Where the heavier nuclei go in HeH₄⁵⁺ as an uneven chain

Sites 1–5 are fixed on the z axis at 0, 0.7, 2.1, 3.15 and 4.55. Arrangement I has He on 1; II has He on 2; III has He on 3; IV has He on 4; V has He on 5. The other sites hold protons. An electron in ℝ³ has H = −½Δ − Σ Zᵢ/rᵢ in atomic units, Zᵢ being the 5 charges and rᵢ its distances to them. How do I, II, III, IV and V rank by the ground energy E, and by E + U with the nuclear repulsion U?

Bounds are rounded outwards (lower ones down, upper ones up). Differences and the percentage come from the printed bounds.

First, each one's point group, its repulsion, and the upper bound from an atomic orbital exp(−Zᵢrᵢ) on the best site:
I (C∞v): U = 2/0.7 + 1/1.05 + 2/1.4 + 2/2.1 + 2/2.45 + 2/3.15 + 1/3.85 + 2/4.55 is in [8.34102, 8.34103]. Site 1 feels the potential 1/0.7 + 1/2.1 + 1/3.15 + 1/4.55 ≈ 2.44, and gives E ≤ −4.23.
II (C∞v): U = 2/0.7 + 1/1.05 + 3/1.4 + 1/2.1 + 3/2.45 + 1/3.15 + 2/3.85 + 1/4.55 is in [8.70978, 8.70979]. Site 2 feels the potential 1/0.7 + 1/1.4 + 1/2.45 + 1/3.85 ≈ 2.81, and gives E ≤ −4.59.
III (C∞v): U = 1/0.7 + 2/1.05 + 3/1.4 + 2/2.1 + 3/2.45 + 1/3.15 + 1/3.85 + 1/4.55 is in [8.45004, 8.45005]. Site 3 feels the potential 1/1.05 + 1/1.4 + 1/2.1 + 1/2.45 ≈ 2.55, and gives E ≤ −4.49.
IV (C∞v): U = 1/0.7 + 2/1.05 + 3/1.4 + 1/2.1 + 3/2.45 + 2/3.15 + 1/3.85 + 1/4.55 is in [8.29131, 8.29132]. Site 4 feels the potential 1/1.05 + 1/1.4 + 1/2.45 + 1/3.15 ≈ 2.39, and gives E ≤ −4.33.
V (C∞v): U = 1/0.7 + 1/1.05 + 3/1.4 + 1/2.1 + 3/2.45 + 1/3.15 + 2/3.85 + 2/4.55 is in [7.50099, 7.50100]. Site 5 feels the potential 1/1.4 + 1/2.45 + 1/3.85 + 1/4.55 ≈ 1.60, and gives E ≤ −3.59.

By Lieb's monotonicity theorem, E can't fall if none of the 10 distances shrinks. No matching of equal nuclei does that for any two of I, II, III, IV and V.

Write E = −k²/2. Relative to −½Δ + k²/2, each k/rᵢ has the eigenvalue 1/n on the nth shell of Sturmians (hydrogen orbitals with exponent k) about its site. Raising these to 1/(N+1) past shell N can only strengthen the attraction, and dropping them only weaken it, so finite matrices enclose E (Birman–Schwinger). The table has these enclosures, and how many of the 10 pairs they order.
N | I | II | III | IV | V | by E | by E+U | time
2 | [−6.13, −3.37] | [−6.15, −3.50] | [−5.77, −3.18] | [−5.77, −3.10] | [−5.60, −2.61] | 0 | 0 | 0.2 s
4 | [−4.98, −3.86] | [−5.10, −4.11] | [−4.78, −4.10] | [−4.72, −3.92] | [−4.25, −3.26] | 0 | 0 | 0.1 s
6 | [−4.67, −4.14] | [−4.84, −4.39] | [−4.64, −4.44] | [−4.52, −4.26] | [−3.93, −3.54] | 4 | 0 | 0.2 s
8 | [−4.57, −4.31] | [−4.76, −4.55] | [−4.596, −4.514] | [−4.48, −4.36] | [−3.83, −3.66] | 6 | 4 | 0.3 s
12 | [−4.507, −4.432] | [−4.713, −4.653] | [−4.576, −4.548] | [−4.445, −4.408] | [−3.782, −3.724] | 9 | 7 | 0.6 s

N = 12 leaves open I/IV in E, and I/III, I/IV, III/IV in E + U. The ground state is invariant under its point group, and the same shells give a floor ρ under the second invariant level. So an invariant Gaussian trial function with variance σ² has Temple's E ≥ ⟨H⟩ − σ²/(ρ − ⟨H⟩).
I: 255 functions (22 s) give E ≤ ⟨H⟩ ≤ −4.481306 and σ² ≤ 0.000168; with ρ = −3.29, E(I) ≥ −4.481306 − 0.000168/1.191306 ≥ −4.48145.
III: 255 functions (18 s) give E ≤ ⟨H⟩ ≤ −4.565607 and σ² ≤ 0.000147; with ρ = −3.35, E(III) ≥ −4.565607 − 0.000147/1.215607 ≥ −4.56573.
IV: 255 functions (18 s) give E ≤ ⟨H⟩ ≤ −4.430806 and σ² ≤ 0.000149; with ρ = −3.33, E(IV) ≥ −4.430806 − 0.000149/1.100806 ≥ −4.43095.

With the best bounds above, the differences in E are III − II in [0.087, 0.148], I − III in [0.08415, 0.08443], IV − I in [0.05035, 0.05065] and V − IV in [0.648, 0.707]. So II < III < I < IV < V. The widest enclosure is 6.9% of the least difference between II and V, 0.871. The single orbitals wrongly put IV below I. The differences in E + U are I − V in [0.082, 0.141], IV − I in [0.00063, 0.00095], III − IV in [0.02379, 0.02409] and II − III in [0.112, 0.173]. So V < I < IV < III < II. I beats IV although its nuclei repel more.